Local-energy lower bounds in the S sector of charges −3, −2, +4 with masses 1, 3, 2

Particles 1, 2 and 3 have charges −3, −2, +4 and masses 1, 3, 2, and move in continuous space. With ħ = 1,
H = p₁²/2 + p₂²/6 + p₃²/4 − 12/r₁ − 8/r₂ + 6/r₁₂,
where r₁ and r₂ are measured from particle 3 and p₃ = −p₁ − p₂.
The S sector has L = 0 and even parity. Its continuum starts at E∞ = −48, the 1s energy of the pair (1, 3), whose reduced mass is 2/3. Bound the bottom E₁ of its spectrum from below without knowing any higher level, with gaps relative to the binding energy B = E∞ − E₁.

Bounds and the final range are rounded outwards (lower ends down, upper ends up). Gaps come from the printed numbers.

Barta's inequality. Take φ = exp(−S), which needn't be normalizable. Writing ψ = φf gives ⟨H⟩ = ∫ |φ|² Σᵢ|∇ᵢf|²/(2mᵢ) + ⟨Hφ/φ⟩, so E₁ is at least the infimum of the local energy Hφ/φ = V + Σᵢ(ΔᵢS − |∇ᵢS|²)/(2mᵢ). The poles of the potential V cancel if S's slope in each distance is exactly that pair's reduced mass times its attraction, here (2/3) × 12, 1.2 × 8 and −0.75 × 6. That gives S₀ = 8r₁ + 9.6r₂ − 4.5r₁₂ and, with θᵢ the angle at particle i,
Hφ/φ = −99.9 + 36 cos θ₁ + 14.4 cos θ₂ − 38.4 cos θ₃.
This is least on a straight line, since a stationary triangle would need all three cosines' coefficients to share a strict sign. With particle 1, 2 or 3 in the middle it is −159.9, −116.7 or −11.1, so E₁ ≥ −159.9. Dropping the repulsion and p₃² gives −168, which is worse. From above, 126 Hylleraas terms give E₁ ≤ −58.656, which sets the scale B ≈ 10.66.

Cubic corrections. Take S = S₀ + P/(ℓ² + r₁² + r₂²) with ℓ = 0.3, where the cubic P leaves those slopes unchanged wherever two particles meet. Hφ/φ is concave in P, so the best P solves a convex problem. Its terms were dropped one at a time, always the one least missed on a sample of triangles. The table admits them in the reverse order, and gives the best bound so far:
term added | E₁ ≥ | gap/B
r₁₂² | −159.9 | 9.5
r₂(r₁² − r₁₂²) | −121.2 | 5.9
r₁³ | −107.4 | 4.6
r₂³ | −106.7 | 4.5
r₁₂³ | −104.9 | 4.3
r₁(r₂² − r₁₂²) | −102.5 | 4.1
[r₁r₂(r₁ + r₂ − r₁₂) + r₁₂(r₁² + r₂²)/2] | −91.2 | 3.1
r₁² | −88.9 | 2.8
r₂² | −87.2 | 2.7
r₁₂(r₁² − r₂²) | −87 | 2.7
With all the terms, ℓ = 0.05 gives −99.3, ℓ = 0.1 gives −93.1, ℓ = 0.6 gives −95.3 and ℓ = 1 gives −110.7.

Certificates. Clearing denominators turns Hφ/φ − E into a polynomial of degree 11, and its Bernstein coefficients are checked to be nonnegative on boxes of size and shape that cover all triangles, however large. With P's coefficients rounded, which can cost a little,
P = 0.91r₁₂² − 3.9r₂(r₁² − r₁₂²) proves E₁ ≥ −121.4;
P = 1.4r₁₂² − 2.5r₁³ − 1.9r₂(r₁² − r₁₂²) proves E₁ ≥ −108.3;
P = 0.526r₁² + 0.949r₂² + 1.44r₁₂² − 5.51r₁³ − 6.77r₂³ − 3.88r₁₂³ − 4.85r₁(r₂² − r₁₂²) − 5.91r₂(r₁² − r₁₂²) + 5.64[r₁r₂(r₁ + r₂ − r₁₂) + r₁₂(r₁² + r₂²)/2] proves E₁ ≥ −87.3. On a few triangles, the local energy of S₀ compares as follows with that for the last P, whose three parts use the unrounded slopes:
r₁, r₂, r₁₂ | Hφ/φ for S₀ | S's three slopes | V | terms linear in S | quadratic term | Hφ/φ
0.1, 0.2, 0.1 | −160 | 7.50, 7.21, −0.691 | −100 | 135 | −95 | −60
0.1, 0.2, 0.2 | −88 | 7.43, 7.47, 1.25 | −130 | 135 | −78 | −73
0.1, 0.2, 0.3 | −11 | 7.90, 8.26, 1.53 | −140 | 139 | −61 | −62
0.1, 0.5, 0.4 | −160 | 7.75, 2.31, 2.62 | −121 | 125 | −43 | −39
0.2, 0.1, 0.1 | −117 | 5.32, 9.58, −0.843 | −80.000 | 106.427 | −83.654 | −57.227
0.4, 0.5, 0.1 | −160 | 6.14, 5.15, −2.14 | 14 | 12 | −68 | −42
0.5, 0.2, 0.4 | −96 | 1.65, 9.16, 1.89 | −49.0 | 43.5 | −45.4 | −50.9
0.6, 0.8, 1 | −67 | 5.07, 3.87, 1.58 | −24.0 | 7.2 | −33.6 | −50.4

What holds the cubic bound down at ℓ = 0.3. The dual optimum (uncertified) is a distribution over the triangles where Hφ/φ is least. Each row merges nearby triangles and shows the heaviest:
weight | r₁, r₂, r₁₂
50% | 0.191, 0.228, 0.348
20% | 0.0840, 0.0840, ≈ 0 (flat)
12% | infinitely large, as 1.00 : 1.00 : ≈ 0 (flat)
9% | 0.190, ≈ 0, 0.190 (flat)
6% | infinitely large, as ≈ 0 : 1.00 : 1.00 (flat)
3% | ≈ 0, 0.219, 0.219 (flat)
< 1% | all others

Higher degrees. Take S = S₀ + P/(ℓ² + r₁² + r₂²)ⁿ, with P of degree 2n + 1 and ℓ from a coarse scan:
n | coefficients | ℓ | E₁ ≥ | gap/B | seconds
1 | 10 | 0.3 | −87 | 2.7 | 0.9
2 | 40 | 0.2 | −62.68 | 0.38 | 5
3 | 98 | 0.2 | −59.295 | 0.060 | 40
So −59.295 ≤ E₁ ≤ −58.656. The binding energy lies between 10.656 and 11.295.